Classical Heisenberg spins on the pyrochlore lattice, with J₁, J₂ and J₃′

The infinite pyrochlore lattice has sites (0,0,0), (1,1,0), (1,0,1), (0,1,1), repeated with periods (2,2,0), (2,0,2) and (0,2,2), with metric R² = x² + y² + z². Each site has a classical unit vector S in three dimensions, and H = Σ J Sᵢ·Sⱼ, counting each pair once, with couplings labelled by symmetry class.

class | R² | example | pairs per site
1 | 2 | (0,0,0) to (1,1,0) | 3
2 | 6 | (0,0,0) to (2,−1,1) | 6
3′ | 8 | (0,0,0) to (2,2,0), a site at its midpoint | 3

Bound the ground-state energy per site, E₀, for (J₁, J₂, J₃′) = (8, 1, 1), (3, 1, 1), (20, 9, 5) and (8, 1, −1).

Decimal bounds are rounded outwards (lower ones down, upper ones up). Gaps come from the printed bounds.

The Luttinger–Tisza method relaxes |S| = 1 on every site to ⟨|S|²⟩ = 1 on average. The energy is then a quadratic form in Fourier modes, so E₀ ≥ min λ(k), where λ is the lowest eigenvalue of Λ = ½ Σ J e^(ik·r), summed over the separations r from one sublattice to another. Here k·r = ux + vy + wz, and the sublattices are those of (0,0,0), (0,1,1), (1,0,1) and (1,1,0). The nonzero upper entries are
Λ₁₁ = J₃′(cos(2u+2v) + cos(2u+2w) + cos(2v+2w))
Λ₁₂ = J₁ cos(v+w) + J₂(cos(2u+v−w) + cos(2u−v+w))
Λ₁₃ = J₁ cos(u+w) + J₂(cos(u+2v−w) + cos(u−2v−w))
Λ₁₄ = J₁ cos(u+v) + J₂(cos(u−v+2w) + cos(u−v−2w))
Λ₂₂ = J₃′(cos(2u−2w) + cos(2u−2v) + cos(2v+2w))
Λ₂₃ = J₁ cos(u−v) + J₂(cos(u+v+2w) + cos(u+v−2w))
Λ₂₄ = J₁ cos(u−w) + J₂(cos(u+2v+w) + cos(u−2v+w))
Λ₃₃ = J₃′(cos(2u+2w) + cos(2u−2v) + cos(2v−2w))
Λ₃₄ = J₁ cos(v−w) + J₂(cos(2u+v+w) + cos(2u−v−w))
Λ₄₄ = J₃′(cos(2u+2v) + cos(2u−2w) + cos(2v−2w))

Symmetric points of the zone, with some exact eigenvalues, are:
k₁ = (0°, 0°, 0°): 3J₃′ − J₁ − 2J₂ (×3), 3J₁ + 6J₂ + 3J₃′
k₂ = (90°, 0°, 0°): J₁ − 2J₂ − J₃′ (×2), 2J₂ − J₁ − J₃′ (×2)
k₃ = (90°, 45°, 0°): J₁ − 2J₂ − J₃′ (×2), 2J₂ − J₁ − J₃′ (×2)
k₄ = (45°, 45°, 45°): −3J₃′, J₃′ − J₁ (×2), 2J₁ + J₃′

For (8, 1, 1), in terms of each class's mean C = ⟨Sᵢ·Sⱼ⟩, the energy per site is E = 24C₁ + 6C₂ + 3C₃′ ≥ −33. A squared sum of the spins a, b, c, … of a cluster is never negative, and averaging it over the cluster's symmetry images constrains these means. Brackets give the classes of its pairs. Elaborate squares can do better than simple ones, but are listed only where they match the best bound from λ.
On the regular tetrahedron a (0,0,0), b (1,1,0), c (1,0,1), d (0,1,1) [all pairs in class 1], ⟨|a + b + c + d|²⟩ = 4 + 12C₁, so L₁ = 1 + 3C₁ ≥ 0.
On the 7-site cluster a (2,1,−1), b (1,2,−1), c (0,0,0), d (1,1,0), e (2,2,0), f (1,0,1), g (0,1,1) [ab, ad, ae, bd, be, cd, cf, cg, de, df, dg, fg in class 1; ac, af, bc, bg, ef, eg in 2; ag, bf, ce in 3′], ⟨|a + b + c + 2d + e + f + g|²⟩ = 10 + 36C₁ + 12C₂ + 6C₃′, so L₂ = 5 + 18C₁ + 6C₂ + 3C₃′ ≥ 0. So E + 7 = 2L₁ + L₂ ≥ 0.
In floating point, λ = −7, −7, −7, −7 at the symmetric points. The least found is −7, at every k sampled.
Collinear spins at azimuth k·r + φ on the site at r (one φ for each sublattice), with k = (0°, 0°, 0°), φ = (0°, 180°, 0°, 180°), all at polar angle 90° (as whenever none is given), have C = (−1/3, −1/3, 1) and E = −7. So E₀ = −7. Relative to the size of the upper bound, the gaps were 371% (bonds) and 0 (squares). The lower bound used only ⟨|S|²⟩ = 1, so it holds for every mode. The uniform mode has eigenvalue 33, so at magnetization M, E ≥ −7 + 40M², and a field h ≥ 80, which adds −hM, saturates the spins.

For (3, 1, 1), E = 9C₁ + 6C₂ + 3C₃′ ≥ −18.
On the sites of L₂, L₃ = ⟨|2a + 2b + 2c + d + 2e + 2f + 2g|²⟩ = 25 + 72C₁ + 48C₂ + 24C₃′ ≥ 0. So E + 25/8 = (1/8)L₃ ≥ 0.
Here λ = −2, −2, −2, −3 at the symmetric points. The least found is −25/8, at k = (37.7°, 37.4°, 7.7°).
Coplanar spins with k = (51.3°, 0°, 0°), φ = (0°, 0°, 180°, 180°) have C = (−0.083495, −0.489543, 0.187905) and E ≤ −3.1249. So −25/8 ≤ E₀ ≤ −3.1249. The gaps were 476% (bonds) and 0.0032% (squares, at the level of rounding).

For (20, 9, 5), E = 60C₁ + 54C₂ + 15C₃′ ≥ −129.
On (2,2,0), (1,0,1), (3,1,2) [all pairs in class 2], ⟨|a + b + c|²⟩ = 3 + 6C₂, so L₄ = 1 + 2C₂ ≥ 0. So E + 123/4 = (5/3)L₂ + (5/12)L₃ + 12L₄ ≥ 0.
Here λ = −23, −7, −7, −15 at the symmetric points. The least found is −28.7857, at k = (47.3°, 0°, 0°). A grid of N steps along each reciprocal period misses at most B(2π/N)²/8, where B sums bounds on Λ's second derivatives in those phases. With B = 261/2, the grids N = 8, 64, 8192 (refined only where needed, in interval arithmetic) have the least λ = −28.7401, −28.7830, −28.7857, and so prove E₀ ≥ −38.9, −28.95, −28.7858, in 3 s.
Coplanar spins with k = (47.3°, 0°, 0°), φ = (0°, 0°, 180°, 180°) have C = (−0.1187731, −0.4788394, 0.2798674) and E ≤ −28.7857. So −28.7858 ≤ E₀ ≤ −28.7857. The gaps were 348% (bonds), 6.8% (squares) and 0.00035% (Luttinger–Tisza, all from the grid and rounding).

For (8, 1, −1), E = 24C₁ + 6C₂ − 3C₃′ ≥ −33. Better, E + 13 = 2L₁ + L₂ + 6(1 − C₃′) ≥ 0.
Here λ = −13, −5, −5, −9 at the symmetric points. The least found is −13, at k₁.
Collinear spins with k = (0°, 0°, 0°), φ = (0°, 180°, 0°, 180°) have C = (−1/3, −1/3, 1) and E = −13. So E₀ = −13. The gaps were 154% (bonds) and 0 (squares).